Casimir bounds for spins 1/2 on a ring of 11 with one edge capped

All 12 sites have spin s = 1/2. H = Σ J Sᵢ·Sⱼ over 13 bonds:
J = 3 on 1–12, 2–12
J = 2 on 1–2, 1–11, 2–3, 3–4, 4–5, 5–6, 6–7, 7–8, 8–9, 9–10, 10–11
Bound E₀, the lowest of its 4096 energies, by splitting H into solvable pieces.

Bounds are rounded outwards (lower ones down, upper ones up). Gaps, the slack and its shares come from the printed numbers.

If H is a sum of pieces, E₀ is at least the sum of their lowest eigenvalues. S(A) sums the spins on the sites A, so S(A)² = Σ s(s+1) + 2Σ Sᵢ·Sⱼ. Two such spins of sizes a and b, coupled to c (written a ⊗ b → c), have S(A)·S(B) = [c(c+1) − a(a+1) − b(b+1)]/2. Images are under (1 2)(3 11)(4 10)(5 9)(6 8).

Minimizing each bond, E₀ ≥ −11×2×(1/2)×(1/2 + 1) − 2×3×(1/2)×(1/2 + 1) = −21. That would need S₁·S(2,11,12) = −3×0.75 = −2.25, below its minimum −1.25.

A star is a site with some of its neighbours. A linear program shares the couplings among stars:
  S₁·S(2,11,12) ≥ −(1/2)×(3/2 + 1) = −1.25; likewise S₂·S(1,3,12)
  S₁·S(11,12) ≥ −(1/2)×(1 + 1) = −1; likewise S₂·S(3,12)
  2 S₄·S(3,5) ≥ −2×(1/2)×(1 + 1) = −2; likewise S₁₀·S(9,11)
  2 S₆·S(5,7) ≥ −2×(1/2)×(1 + 1) = −2; likewise S₈·S(7,9)
  S₁₂·S(1,2) ≥ −(1/2)×(1 + 1) = −1
Pairs in several pieces get their full J: 2×1 = 2 on 1–2, 1–11; 3×1 = 3 on 1–12 (and pairs equivalent by symmetry). So E₀ ≥ −2×1.25 − 2×1 − 2×2 − 2×2 − 1 = −13.5. No weights do better: ⟨Sᵢ·Sⱼ⟩ = −0.25 on 1–2; −0.5 on 1–11, 1–12, 2–3, 2–12, 3–4, 4–5, 5–6, 6–7, 7–8, 8–9, 9–10, 10–11 obeys all such inequalities at this energy. But it makes S(1,2,12)² = 2.25 + 2×(−0.25 − 2×0.5) = −0.25, below its minimum 0.75.

Adding triangles:
  S(1,2,12)² ≥ (1/2)×(3/2) = 0.75
  2 S₃·S(2,4) ≥ −2×(1/2)×(1 + 1) = −2; likewise S₁₁·S(1,10)
  2 S₅·S(4,6) ≥ −2×(1/2)×(1 + 1) = −2; likewise S₉·S(8,10)
  2 S₇·S(6,8) ≥ −2×(1/2)×(1 + 1) = −2
  S₁₂·S(1,2) ≥ −(1/2)×(1 + 1) = −1
Pairs in several pieces get their full J: 2 + 1 = 3 on 1–12 (and pairs equivalent by symmetry). Subtract the squares' s(s+1) terms, 3×0.75 = 2.25. So E₀ ≥ 0.75 − 2×2 − 2×2 − 2 − 1 − 2.25 = −12.5.

Any state's mean energy bounds E₀ from above. A collinear state with 3, 5, 7, 9, 11, 12 down frustrates 1–2 and gives −2×0.75 − 10×0.5 + 0.5 = −6. In a coupled state Sᵢ acts as gᵢS(A) (projection theorem), with g = 1 at first. Joining A to B adds the energy K times the product S(A)·S(B), where K = Σ J gᵢgⱼ over the bonds between them:
  Align S(5,7) to 1: g = 1/2.
  Align S(8,10) to 1: g = 1/2.
  S(8,10) with S₉, 1 ⊗ 1/2 → 1/2: product (0.75 − 2 − 0.75)/2 = −1, K = 2×2×(1/2) = 2, energy −2; g scales by (2 − 1)/0.75 = 4/3 and −1/3.
  S(5,7) with S₆, 1 ⊗ 1/2 → 1/2: product (0.75 − 2 − 0.75)/2 = −1, K = 2×2×(1/2) = 2, energy −2; g scales by (2 − 1)/0.75 = 4/3 and −1/3.
  S₁ with S(8,9,10), 1/2 ⊗ 1/2 → 1: product (2 − 0.75 − 0.75)/2 = 0.25, K = 0, energy 0; g scales by 1/2 and 1/2.
  S₃ with S(5,6,7), 1/2 ⊗ 1/2 → 1: product (2 − 0.75 − 0.75)/2 = 0.25, K = 0, energy 0; g scales by 1/2 and 1/2.
  S(3,5,6,7) with S₄, 1 ⊗ 1/2 → 1/2: product (0.75 − 2 − 0.75)/2 = −1, K = 2×(1/2) + 2×(1/3) = 5/3, energy −5/3; g scales by (2 − 1)/0.75 = 4/3 and −1/3.
  S(1,8,9,10) with S₁₁, 1 ⊗ 1/2 → 1/2: product (0.75 − 2 − 0.75)/2 = −1, K = 2×(1/2) + 2×(1/3) = 5/3, energy −5/3; g scales by (2 − 1)/0.75 = 4/3 and −1/3.
  S(1,8,9,10,11) with S₂, 1/2 ⊗ 1/2 → 1: product (2 − 0.75 − 0.75)/2 = 0.25, K = 2×(2/3) = 4/3, energy 1/3; g scales by 1/2 and 1/2.
  S(3…7) with S₁₂, 1/2 ⊗ 1/2 → 1: product (2 − 0.75 − 0.75)/2 = 0.25, K = 0, energy 0; g scales by 1/2 and 1/2.
  S(1,2,8,9,10,11) with S(3…7,12), 1 ⊗ 1 → 0: product (0 − 2 − 2)/2 = −2, K = 3×(1/3)×(1/2) + 2×(1/3)×(1/2) + 3×(1/2)×(1/2) + 2×(2/9)×(2/9) = 545/324, energy −545/162.
So E₀ ≤ −2×2 − 2×5/3 + 1/3 − 545/162 = −1679/162, with S = 0.

method | certified E₀ | relative gap to −11.318
13 bonds | ≥ −21.000 | 86%
+ 18 stars | ≥ −13.500 | 19%
+ 1 triangle | ≥ −12.500 | 10%
+ mixtures of S(A)², S(B)², S(A)·S(B) on pairs, ≤ 6 connected sites, stars or bicliques (<0.1 s) | ≥ −12.500 | 10%
SDP, ⟨O†O⟩ ≥ 0 for O linear in the spins (36 moments, <0.1 s) | ≥ −18.066 | 60%
SDP, O quadratic (796 moments, 0.6 s) | ≥ −11.331 | 0.11%
collinear | ≤ −6.000 | 47%
coupled | ≤ −10.364 | 8.4%
diagonalization (blocks ≤ 297, <0.1 s) | −11.319 to −11.318 | 0

Uncertified ⟨Sᵢ·Sⱼ⟩, averaged over images, in the ground state (coupled state in brackets): 0.157 (0.167) on 1–2, −0.455 (−0.417) on 1–11, −0.441 (−0.417) on 1–12, −0.445 (−0.417) on 3–4, −0.451 (−0.417) on 4–5, −0.447 (−0.500) on 5–6, −0.449 (−0.299) on 6–7. The last split's slack, −11.318 + 12.5 = 1.182, divides among its pieces by how far their means in that state (from unrounded correlations) exceed their minima:
piece | mean | minimum | share with images
2 S₅·S(4,6) | −1.797 | −2 | 34%
2 S₃·S(2,4) | −1.80 | −2 | 34%
2 S₇·S(6,8) | −1.796 | −2 | 17%
S₁₂·S(1,2) | −0.88 | −1 | 10%
S(1,2,12)² | 0.802 | 0.75 | 4%
Rounding makes the shares total 99%.

Diagonalization finds S = 0 for the ground state. It puts other total spins, led by 1, above −10.596, so at least 0.722 higher.